A one-dimensional mixture of five Bose gases with contact repulsion

Spinless particles fill an infinite line, with ħ = 1, total density 1 and pair potentials λc δ(x − x′). We bound the ground-state energy per particle, E, at λ = 0.02, 0.1, 0.5 and 2.

Species | Density | Mass | c with A | c with B | c with C | c with D | c with E
A (boson) | 0.1 | 1 | 4 | 2 | 0 | 0 | 0
B (boson) | 0.3 | 1.25 | 2 | 4 | 6 | 0 | 0
C (boson) | 0.1 | 2 | 0 | 6 | 8 | 1 | 0
D (boson) | 0.2 | 4 | 0 | 0 | 1 | 4 | 3
E (boson) | 0.3 | 2 | 0 | 0 | 0 | 3 | 5

Bounds on E and e(γ) are rounded outwards (lower ones down, upper ones up). Gaps come from the printed numbers.

A Lieb–Liniger gas of density n, inverse mass μ and coupling g has the energy density μn³e(γ)/2, with γ = g/(μn). Here e rises from γ at weak coupling to π²/3, and is enclosed from its integral equation, at the unrounded γ. The lowest state of any symmetry is bosonic, so this is a lower bound for any set of species that share μ and g. Split H into such pieces, where the μ's of those that hold a species add to at most its 1/mass, and the g's of those that hold a pair to at most its λc. The pieces' energies add to a lower bound.

λ | Piece | n | μ | g | γ | e(γ) ≥ | Energy
0.02 | AB | 0.4 | 0.49 | 0.04 | 0.204 | 0.1676 | 0.002628
0.02 | BC | 0.4 | 0.308 | 0.04 | 0.325 | 0.2529 | 0.002493
0.02 | CD | 0.3 | 0.038 | 0.02 | 1.75 | 0.9616 | 0.000493
0.02 | DE | 0.5 | 0.212 | 0.06 | 0.566 | 0.4058 | 0.005377
0.02 | A | 0.1 | 0.51 | 0.04 | 0.784 | 0.5287 | 0.000135
0.02 | C | 0.1 | 0.154 | 0.1 | 6.49 | 1.982 | 0.000153
0.02 | E | 0.3 | 0.288 | 0.04 | 0.463 | 0.3430 | 0.001334
So E ≥ 0.01261. Unused coupling: BC 0.08.
0.1 | AB | 0.4 | 0.43 | 0.2 | 1.16 | 0.7163 | 0.00986
0.1 | BC | 0.4 | 0.37 | 0.2 | 1.35 | 0.8000 | 0.00947
0.1 | CD | 0.3 | 0.025 | 0.1 | 13.3 | 2.501 | 0.00084
0.1 | DE | 0.5 | 0.225 | 0.3 | 2.67 | 1.260 | 0.01772
0.1 | A | 0.1 | 0.57 | 0.2 | 3.51 | 1.477 | 0.00042
0.1 | C | 0.1 | 0.105 | 0.5 | 47.6 | 3.030 | 0.00016
0.1 | E | 0.3 | 0.275 | 0.2 | 2.42 | 1.188 | 0.00441
So E ≥ 0.0428. Unused coupling: BC 0.4.
0.5 | AB | 0.4 | 0.41 | 1 | 6.10 | 1.931 | 0.0253
0.5 | BC | 0.4 | 0.388 | 1 | 6.44 | 1.976 | 0.0245
0.5 | DE | 0.5 | 0.25 | 1.5 | 12.0 | 2.434 | 0.0380
0.5 | A | 0.1 | 0.59 | 1 | 16.9 | 2.639 | 0.0008
0.5 | C | 0.1 | 0.112 | 3 | 268 | 3.241 | 0.0002
0.5 | E | 0.3 | 0.25 | 1 | 13.3 | 2.501 | 0.0084
So E ≥ 0.097. Unused coupling: BC 2, CD 0.5, DD 0.5.
2 | AB | 0.4 | 0.41 | 4 | 24.4 | 2.813 | 0.0369
2 | BC | 0.4 | 0.39 | 4 | 25.6 | 2.833 | 0.0354
2 | DE | 0.5 | 0.25 | 6 | 48.0 | 3.032 | 0.0474
2 | A | 0.1 | 0.59 | 4 | 67.8 | 3.104 | 0.0009
2 | C | 0.1 | 0.11 | 12 | 1090 | 3.277 | 0.0002
2 | E | 0.3 | 0.25 | 4 | 53.3 | 3.056 | 0.0103
So E ≥ 0.131. Unused coupling: BC 8, CD 2, DD 2.

From above, a group of species shares one Lieb–Liniger wavefunction, with μ averaged over its particles and g over its pairs. Groups that overlap are independent, and add the mean field λc n n′ for each two of their species. Separate domains divide the line; n is then the density inside one, and its energy is weighted by its share.

λ | Group | Domain (share) | n | μ | g | γ | e(γ) ≤ | Energy
0.02 | A | 1 (1) | 0.1 | 1 | 0.08 | 0.800 | 0.5372 | 0.000269
0.02 | BC | 1 (1) | 0.4 | 0.725 | 0.1 | 0.345 | 0.2666 | 0.006185
0.02 | DE | 1 (1) | 0.5 | 0.4 | 0.0776 | 0.388 | 0.2952 | 0.007380
Mean field adds 0.001600, so E ≤ 0.01544.
0.1 | A | 1 (1) | 0.1 | 1 | 0.4 | 4.00 | 1.585 | 0.00079
0.1 | BC | 1 (1) | 0.4 | 0.725 | 0.5 | 1.72 | 0.9504 | 0.02205
0.1 | DE | 1 (1) | 0.5 | 0.4 | 0.388 | 1.94 | 1.030 | 0.02575
Mean field adds 0.00800, so E ≤ 0.0566.
0.5 | A | 1 (0.49) | 10/49 | 1 | 2 | 9.80 | 2.297 | 0.0048
0.5 | C | 1 (0.49) | 10/49 | 0.5 | 4 | 39.2 | 2.980 | 0.0031
0.5 | E | 1 (0.49) | 30/49 | 0.5 | 2.5 | 8.17 | 2.163 | 0.0608
0.5 | B | 2 (0.51) | 10/17 | 0.8 | 2 | 4.25 | 1.635 | 0.0679
0.5 | D | 2 (0.51) | 20/51 | 0.25 | 2 | 20.4 | 2.734 | 0.0105
So E ≤ 0.148.
2 | A | 1 (0.47) | 10/47 | 1 | 8 | 37.6 | 2.967 | 0.0067
2 | C | 1 (0.47) | 10/47 | 0.5 | 16 | 150 | 3.205 | 0.0036
2 | E | 1 (0.47) | 30/47 | 0.5 | 10 | 31.3 | 2.909 | 0.0889
2 | B | 2 (0.53) | 30/53 | 0.8 | 8 | 17.7 | 2.662 | 0.1023
2 | D | 2 (0.53) | 20/53 | 0.25 | 8 | 84.8 | 3.141 | 0.0112
So E ≤ 0.213.

Method | λ = 0.02 | λ = 0.1 | λ = 0.5 | λ = 2
E ≥, pieces of one species (0.04 s per λ) | 0.00744 | 0.0233 | 0.046 | 0.058
E ≥, pieces of up to two species (0.1 s) | 0.01261 | 0.0428 | 0.097 | 0.131
E ≥, pieces of up to three species (0.1 s) | 0.01261 | 0.0428 | 0.097 | 0.131
E ≥, pieces of up to four species (0.1 s) | 0.01261 | 0.0428 | 0.097 | 0.131
E ≥, pieces of up to five species (0.1 s) | 0.01261 | 0.0428 | 0.097 | 0.131
E ≤, all independent | 0.01625 | 0.0674 | 0.267 | 0.939
E ≤, one group | 0.01763 | 0.0765 | 0.275 | 0.592
E ≤, all apart | 0.03839 | 0.1505 | 0.434 | 0.716
E ≤, best grouping | 0.01544 | 0.0566 | 0.148 | 0.213
best gap/upper bound | 18% | 24% | 34% | 38%